Enclosing the natural occupation numbers of 2-cyclopentenone

2-Cyclopentenone, C₅H₆O, has the SMILES O=C1C=CCC1, whose order numbers its heavy atoms. Its heavy atoms are held planar, with these (x, y, z) in Å and their images under x → −x: O1 (0, −2.54, −0.08), C2 (0, −1.33, 0.04), C3 (0, −0.56, 1.31), C4 (0, 0.76, 1.05), C5 (0, 1.08, −0.43), C6 (0, −0.31, −1.11), H on C5 (0.88, 1.68, −0.70), H on C6 (−0.88, −0.48, −1.74). The other hydrogens lie on the outer bisectors, with C–H = 1.09 Å. π means odd in x. Ĥ is the Coulomb Hamiltonian of 8 π electrons (36 more are frozen) in 8 orbitals: π₁² π₂² π₃² π₄² of Hartree–Fock (RHF) in cc-pVDZ, and the 4 virtual π combinations closest to the STO-3G space. Its rounded integrals define a finite-basis problem, not the continuum one. Energies are in mEh, with totals counted from E(RHF) = −267.704 Eh. The Fock levels are π₁ −645 (35% on H), π₂ −544 (32% on H), π₃ −496 (32% on O1), π₄ −377 (42% on C3), π₅ 186 (36% on C4), π₆ 344 (34% on C3), π₇ 562 (49% on H) and π₈ 728 (45% on H). Percentages are uncertified weights of orbitals on atoms (all H together) and, below, of vectors in excitations i → a of the RHF determinant (only the largest are listed).

ψ is the lowest of 1764 ¹A′ states (in Cs), and n₁ ≥ … ≥ n₈ are the eigenvalues of its spin-summed one-electron density matrix. Given sharp floors L under its energy and β under the next level, bound them from the energies E and occupations of trial states φ: the normalized Møller–Plesset wavefunctions through a given order. Bounds are rounded outwards. Widths are taken from the printed bounds; other table entries, intermediate steps and diagnostics use unrounded values.

As an exception, sums of occupations come from their rounded bounds. The margin (±) from Weyl's inequality is rounded up.

The second ¹A′ level (20% π₄ → π₅), rounded down, is β = 315. A verified Cholesky factorization of Ĥ − β plus a rank-one term proves that only ψ lies below it (this step needs the whole matrix, and is not timed below). A converged Temple bound gives L ≈ −66.756. By Eckart, the angle between φ and ψ has sin²θ ≤ (E − L)/(β − L). Half of any orbital's occupation is a probability, sin²α, and no measurement separates two states by more than their angle, so α moves by at most θ. By min–max this holds for each n_k.

Order 2 lies 3.0282 above L, so θ ≤ arcsin √(3.0282/381.756) ≈ 0.08919. Its n₅ = 0.0491 has α = 0.1573, so ψ's lies between 2 sin²(0.1573 − θ) and 2 sin²(0.1573 + θ), in [0.009, 0.120]. Its n₄ = 1.9554 has α = 1.4209, so ψ's lies between 2 sin²(1.4209 − θ) and 2 sin²(1.4209 + θ), in [1.887, 1.993]. Weyl's inequality with the trace distance gives only n₅ = 0.0491 ± 0.179, which does not even prove it positive. The last column divides by the uncertified true n₅ = 0.0781.
φ | dimension | ms to find φ | E − L | θ ≤ | true θ (uncertified) | n₄ of φ | of ψ | n₅ of φ | of ψ | width/n₅
RHF | 1 | <0.1 | 66.8 | 0.432 | 0.28 | 2 | [1.650, 2] | 0 | [0, 0.350] | 4.5
order 1 | 153 | 2 | 12.5 | 0.183 | 0.13 | 1.9779 | [1.838, 2] | 0.0245 | [0, 0.167] | 2.1
order 2 | 1195 | 4 | 3.03 | 0.0892 | 0.068 | 1.9554 | [1.887, 1.993] | 0.0491 | [0.009, 0.120] | 1.4
order 3 | 1747 | 6 | 0.775 | 0.0451 | 0.034 | 1.9418 | [1.907, 1.969] | 0.0636 | [0.035, 0.100] | 0.83
order 4 | 1764 | 8 | 0.196 | 0.0227 | 0.016 | 1.9346 | [1.917, 1.950] | 0.0713 | [0.055, 0.090] | 0.45
order 6 | 1764 | 11 | 0.0115 | 0.00551 | 0.0036 | 1.9292 | [1.9250, 1.9333] | 0.0769 | [0.0726, 0.0812] | 0.11
order 8 | 1764 | 15 | 0.000654 | 0.00131 | 0.00093 | 1.9281 | [1.9271, 1.9291] | 0.0779 | [0.0769, 0.0790] | 0.027

With order 8's θ ≤ 0.00131:
occupation | φ's natural orbital | in φ | α | in ψ
n₁ | 91% π₁ | 1.9900 | 1.5000 | [1.98961, 1.99036]
n₂ | 67% π₂ | 1.9890 | 1.4966 | [1.98863, 1.98941]
n₃ | 64% π₃ | 1.9488 | 1.4102 | [1.9480, 1.9497]
n₄ | 89% π₄ | 1.9281 | 1.3800 | [1.9271, 1.9291]
n₅ | 98% π₅ | 0.0779 | 0.1987 | [0.0769, 0.0790]
n₆ | 94% π₆ | 0.0454 | 0.1513 | [0.0446, 0.0463]
n₇ | 95% π₇ | 0.0111 | 0.0745 | [0.01068, 0.01147]
n₈ | 100% π₈ | 0.0096 | 0.0693 | [0.00922, 0.00996]

The weak occupations, from n₅ on, add up to [0.1414, 0.1468], while 8 less the others gives [0.1414, 0.1467]. Between 0.02 and 1.98, a common rule for choosing active orbitals, lie n₃ to n₆, and provably no others. Lowering L by 0.1 would widen n₅ to [0.065, 0.091], by 1 to [0.043, 0.123] and by 10 to [0.002, 0.248].

Varying O1–C2 (moving its two sides rigidly), with new orbitals, order 8 gives:
O1–C2 | E − L | β − L | θ ≤ | n₄ of φ | of ψ | n₅ of φ | of ψ
1.10 Å | 0.000269 | 413 | 0.000808 | 1.9329 (π₄) | [1.9322, 1.9335] | 0.0703 (π₅) | [0.0697, 0.0710]
1.22 Å | 0.000654 | 382 | 0.00131 | 1.9281 (π₄) | [1.9271, 1.9291] | 0.0779 (π₅) | [0.0769, 0.0790]
1.30 Å | 0.00121 | 343 | 0.00188 | 1.9210 (π₄) | [1.9195, 1.9225] | 0.0864 (π₅) | [0.0848, 0.0879]
1.50 Å | 0.00466 | 263 | 0.00421 | 1.9139 (π₄) | [1.9104, 1.9173] | 0.0961 (π₅) | [0.0924, 0.0997]

So n₅ rises at each step from 1.10 Å to 1.50 Å.